Density-matrix bounds for HSC⁺ as the orbital space grows

The model geometry is Cs, with these bond lengths in Å: C–S 1.60; S–H 1.42. Angle: H–S–C 69°. H(M) is the Coulomb Hamiltonian of 10 electrons in the 5 highest filled orbitals of restricted Hartree–Fock/cc-pVDZ and the first M − 5 of their MP2 natural virtual orbitals, with 6 inner orbitals (5 a′, 1 a″) kept full. This finite model is defined by its integrals in double precision, and its lower bounds say nothing about the continuum.

Orbitals (Cs labels; main atomic weights; outer means beyond the valence shells):
1 (a′): σ(C–S); S 3s 48%, C 2s 24%
2 (a′): nonbonding; C 2s 36%, S 3p 31%, S 3s 28%
3 (a′): σ(S–H); S 3p 51%, H 1s 25%
4 (a′): mixed; C 2p 50%, C 2s 26%
5 (a″): π(C–S); S 3p 74%, C 2p 25%
6 (a″): π*(C–S); C 2p 69%, S 3p 25%
7 (a′): mixed; S 3p 41%, C 2p 39%
8 (a′): mixed; C 2p 57%, S 3p 20%, non-valence 12%
9 (a′): σ*(S–H); H 1s 41%, S 3p 20%, non-valence 18%
10 (a″): outer S d

E(M) is its lowest singlet eigenvalue, in millihartree (mEh) from the Hartree–Fock determinant Φ, at −435.5234 hartree. How tight are the lower bounds at M = 6, 7, 8, 9 and 10, and does a bound for one space hold in the next?

Energy bounds are rounded outwards (lower ones down, upper ones up), and the tabulated MP2, CCSD and CCSD(T) energies towards E. The gaps and percentages that follow come from the printed numbers, and are rounded up where marked ≤.

⟨H⟩ is linear in the one- and two-electron density matrices (the moments), so its minimum under conditions that every state obeys is a lower bound, here certified in interval arithmetic. The minimizing moments are called the optimum. With annihilators a, occupations n = a†a and their total N, ⟨B†B⟩ ≥ 0 for any linear combination B of monomials aa (D), a†a† (Q) or a†a (G). For aaa (T1) or a†aa (T2), the three-electron terms cancel in ⟨B†B + BB†⟩ ≥ 0. The moments are spin-invariant, and obey the sum rules ⟨X(N − 10)⟩ = ⟨XS_z⟩ = 0 for X = 1 or a†a.

The MP2 occupations of orbitals 6 to 10 are 0.054, 0.038, 0.035, 0.021, 0.011. Full CI gives the trial states Ψ, which are numerically exact.
M | determinants | totally symmetric singlet functions | distinct moments | E ≤
6 | C(6,5)² = 36 | 13 | 204 | −23.6245
7 | C(7,5)² = 441 | 106 | 365 | −52.6440
8 | C(8,5)² = 3,136 | 616 | 616 | −87.437
9 | C(9,5)² = 15,876 | 2,744 | 990 | −111.670
10 | C(10,5)² = 63,504 | 9,800 | 1,391 | −128.22

Lower bounds, each with its gap over the correlation energy −E(M) and its seconds (– was not run):
M | DQ | DQG | DQG+T1 | DQG+T1+T2
6 | −23.6246 (≤ 0.00043%, 0.02) | −23.6246 (≤ 0.00043%, 0.04) | −23.6246 (≤ 0.00043%, 0.08) | −23.6246 (≤ 0.00043%, 0.3)
7 | −159.3 (203%, 0.05) | −55.76 (5.9%, 0.1) | −55.13 (4.7%, 0.2) | −52.7768 (0.25%, 1.4)
8 | −508 (481%, 0.1) | −97.93 (12%, 0.2) | −94.14 (7.7%, 0.5) | −87.945 (0.58%, 4.8)
9 | −1209 (983%, 0.4) | −144.2 (29%, 0.6) | −125.81 (13%, 1.4) | −112.790 (1.0%, 14)
10 | −1571 (1125%, 1) | −173.0 (35%, 1.1) | −147.23 (15%, 2.9) | –
At M = 6 there are only two holes, for which Q is exact.

At M = 7 (moments are uncertified), the DQG optimum violates T1, for example on orbitals 1 [σ(C–S)], 2 [nonbonding], 4 [mixed], 5 [π(C–S)] and 6 [π*(C–S)]. Take B₁ = a₅↑a₂↓a₂↑, B₂ = a₅↑a₄↑a₁↓, B₃ = a₅↑a₄↓a₄↑ and B₄ = a₆↓a₆↑a₅↑ (braces are anticommutators).
rounded mean of | Ψ | DQG
{B₁†, B₁} = n₂↑n₂↓n₅↑ + (1−n₂↑)(1−n₂↓)(1−n₅↑) = 1 − n₂↑ − n₂↓ − n₅↑ + n₂↑n₂↓ + n₂↑n₅↑ + n₂↓n₅↑ | 0.96398 | 0.96282
{B₂†, B₂} = n₁↓n₄↑n₅↑ + (1−n₁↓)(1−n₄↑)(1−n₅↑) | 0.96484 | 0.96105
{B₃†, B₃} = n₄↑n₄↓n₅↑ + (1−n₄↑)(1−n₄↓)(1−n₅↑) | 0.96273 | 0.95946
{B₄†, B₄} = n₅↑n₆↑n₆↓ + (1−n₅↑)(1−n₆↑)(1−n₆↓) | 0.00662 | 0.00604
{B₁†, B₂} = [n₅↑ + (1−n₅↑)]a†₂↑a†₂↓a₄↑a₁↓ = a†₂↑a†₂↓a₄↑a₁↓ | 0.00072 | 0.00103
{B₁†, B₃} = [n₅↑ + (1−n₅↑)]a†₂↑a†₂↓a₄↓a₄↑ = a†₂↑a†₂↓a₄↓a₄↑ | 0.00419 | 0.00547
{B₁†, B₄} = [n₅↑ + (1−n₅↑)]a†₂↑a†₂↓a₆↓a₆↑ = a†₂↑a†₂↓a₆↓a₆↑ | −0.05406 | −0.06116
{B₂†, B₃} = −[n₄↑n₅↑ − (1−n₄↑)(1−n₅↑)]a†₁↓a₄↓ = (1 − n₄↑ − n₅↑)a†₁↓a₄↓ | 0.00041 | 0.00084
{B₂†, B₄} = [n₅↑ + (1−n₅↑)]a†₁↓a†₄↑a₆↓a₆↑ = a†₁↓a†₄↑a₆↓a₆↑ | −0.01312 | −0.01518
{B₃†, B₄} = [n₅↑ + (1−n₅↑)]a†₄↑a†₄↓a₆↓a₆↑ = a†₄↑a†₄↓a₆↓a₆↑ | −0.04108 | −0.04572
For B = 3B₁ + B₂ + 2B₃ + 44B₄, the last column gives ⟨B†B + BB†⟩ = 9×0.96282 + 0.96105 + 4×0.95946 + 1936×0.00604 + 6×0.00103 + 12×0.00547 − 264×0.06116 + 4×0.00084 − 88×0.01518 − 176×0.04572 = −0.29591, against 3.70766 in Ψ. Alone, this 4×4 block gains next to nothing.

At M = 7, the DQG optimum violates T2, for example on orbitals 2 [nonbonding] and 4, 7 [mixed]. Take B₁ = a†₂↓a₇↑a₄↑ and B₂ = a†₂↓a₇↑a₂↑.
rounded mean of | Ψ | DQG
{B₁†, B₁} = (1−n₂↓)n₄↑n₇↑ + n₂↓(1−n₄↑)(1−n₇↑) = n₂↓ − n₂↓n₄↑ − n₂↓n₇↑ + n₄↑n₇↑ | 0.0043 | 0.0061
{B₂†, B₂} = n₂↑(1−n₂↓)n₇↑ + (1−n₂↑)n₂↓(1−n₇↑) | 0.0010 | 0.0002
{B₁†, B₂} = [(1−n₂↓)n₇↑ − n₂↓(1−n₇↑)]a†₄↑a₂↑ = −(n₂↓ − n₇↑)a†₄↑a₂↑ | 0.0016 | 0.0019
In the last column the cross term's size exceeds the Cauchy–Schwarz limit √(0.0061×0.0002) = 0.0011. For B = B₁ − 3B₂, ⟨B†B + BB†⟩ = 0.0061 + 9×0.0002 − 6×0.0019 = −0.0035, against 0.0037 in Ψ. Alone, this 2×2 block gives E ≥ −55.74, closing 0.6% of the gap.

At M = 8, the DQG optimum violates T1, for example on orbitals 2 [nonbonding], 4 [mixed], 5 [π(C–S)] and 6 [π*(C–S)]. Take B₁ = a₅↑a₂↓a₂↑, B₂ = a₅↑a₄↓a₄↑ and B₃ = a₆↓a₆↑a₅↑.
rounded mean of | Ψ | DQG
{B₁†, B₁} = n₂↑n₂↓n₅↑ + (1−n₂↑)(1−n₂↓)(1−n₅↑) = 1 − n₂↑ − n₂↓ − n₅↑ + n₂↑n₂↓ + n₂↑n₅↑ + n₂↓n₅↑ | 0.9569 | 0.9582
{B₂†, B₂} = n₄↑n₄↓n₅↑ + (1−n₄↑)(1−n₄↓)(1−n₅↑) | 0.9518 | 0.9455
{B₃†, B₃} = n₅↑n₆↑n₆↓ + (1−n₅↑)(1−n₆↑)(1−n₆↓) | 0.0067 | 0.0062
{B₁†, B₂} = [n₅↑ + (1−n₅↑)]a†₂↑a†₂↓a₄↓a₄↑ = a†₂↑a†₂↓a₄↓a₄↑ | 0.0065 | 0.0087
{B₁†, B₃} = [n₅↑ + (1−n₅↑)]a†₂↑a†₂↓a₆↓a₆↑ = a†₂↑a†₂↓a₆↓a₆↑ | −0.0539 | −0.0748
{B₂†, B₃} = [n₅↑ + (1−n₅↑)]a†₄↑a†₄↓a₆↓a₆↑ = a†₄↑a†₄↓a₆↓a₆↑ | −0.0404 | −0.0463
For B = B₁ + B₂ + 14B₃, the last column gives ⟨B†B + BB†⟩ = 0.9582 + 0.9455 + 196×0.0062 + 2×0.0087 − 28×0.0748 − 28×0.0463 = −0.2545, against 0.5945 in Ψ. Alone, this 3×3 block gives E ≥ −97.91, closing 0.2% of the gap.

At M = 8, the DQG optimum violates T2, for example on orbitals 2 [nonbonding] and 4, 7, 8 [mixed]. Take B₁ = a†₂↓a₈↑a₄↑ and B₂ = a†₂↓a₇↑a₂↑.
rounded mean of | Ψ | DQG
{B₁†, B₁} = (1−n₂↓)n₄↑n₈↑ + n₂↓(1−n₄↑)(1−n₈↑) = n₂↓ − n₂↓n₄↑ − n₂↓n₈↑ + n₄↑n₈↑ | 0.0089 | 0.0108
{B₂†, B₂} = n₂↑(1−n₂↓)n₇↑ + (1−n₂↑)n₂↓(1−n₇↑) | 0.0026 | 0.0005
{B₁†, B₂} = [(1−n₂↓) + n₂↓]a†₄↑a†₈↑a₇↑a₂↑ = a†₄↑a†₈↑a₇↑a₂↑ | 0.0024 | 0.0043
In the last column the cross term's size exceeds the Cauchy–Schwarz limit √(0.0108×0.0005) = 0.0023. For B = B₁ − 2B₂, ⟨B†B + BB†⟩ = 0.0108 + 4×0.0005 − 4×0.0043 = −0.0044, against 0.0097 in Ψ. Alone, this 2×2 block gives E ≥ −97.87, closing 0.6% of the gap.

The best bounds enclose the fall in E at each step. The last two columns name the first trial state that lies below the smaller space's lower bound.
step | at least | at most | undercuts DQG | undercuts DQ
6 → 7 | −23.6246 − (−52.6440) = 29.0194 | −23.6245 − (−52.7768) = 29.1523 | M = 7 | M = 7
7 → 8 | −52.7768 − (−87.437) = 34.6602 | −52.6440 − (−87.945) = 35.301 | M = 8 | none here
8 → 9 | −87.945 − (−111.670) = 23.725 | −87.437 − (−112.790) = 25.353 | M = 9 | none here
9 → 10 | −112.790 − (−128.22) = 15.43 | −111.670 − (−147.23) = 35.56 | none here | none here
So a bound does not carry over: the best one for M = 6, 7, 8 or 9 is provably false in the next space.

Floating-point approximations, and the side of E(M) on which the bounds put them:
M | MP2 | CCSD | CCSD(T)
6 | −15.1 above | −23.6246 undecided | −23.6246 undecided
7 | −39.8 above | −51.31 above | −52.25 above
8 | −75.0 above | −84.5 above | −86.79 above
9 | −93.2 above | −107.6 above | −110.81 above
10 | −108.7 above | −123.6 above | −127.23 above
With all 26 virtual orbitals, MP2 gives −234.8.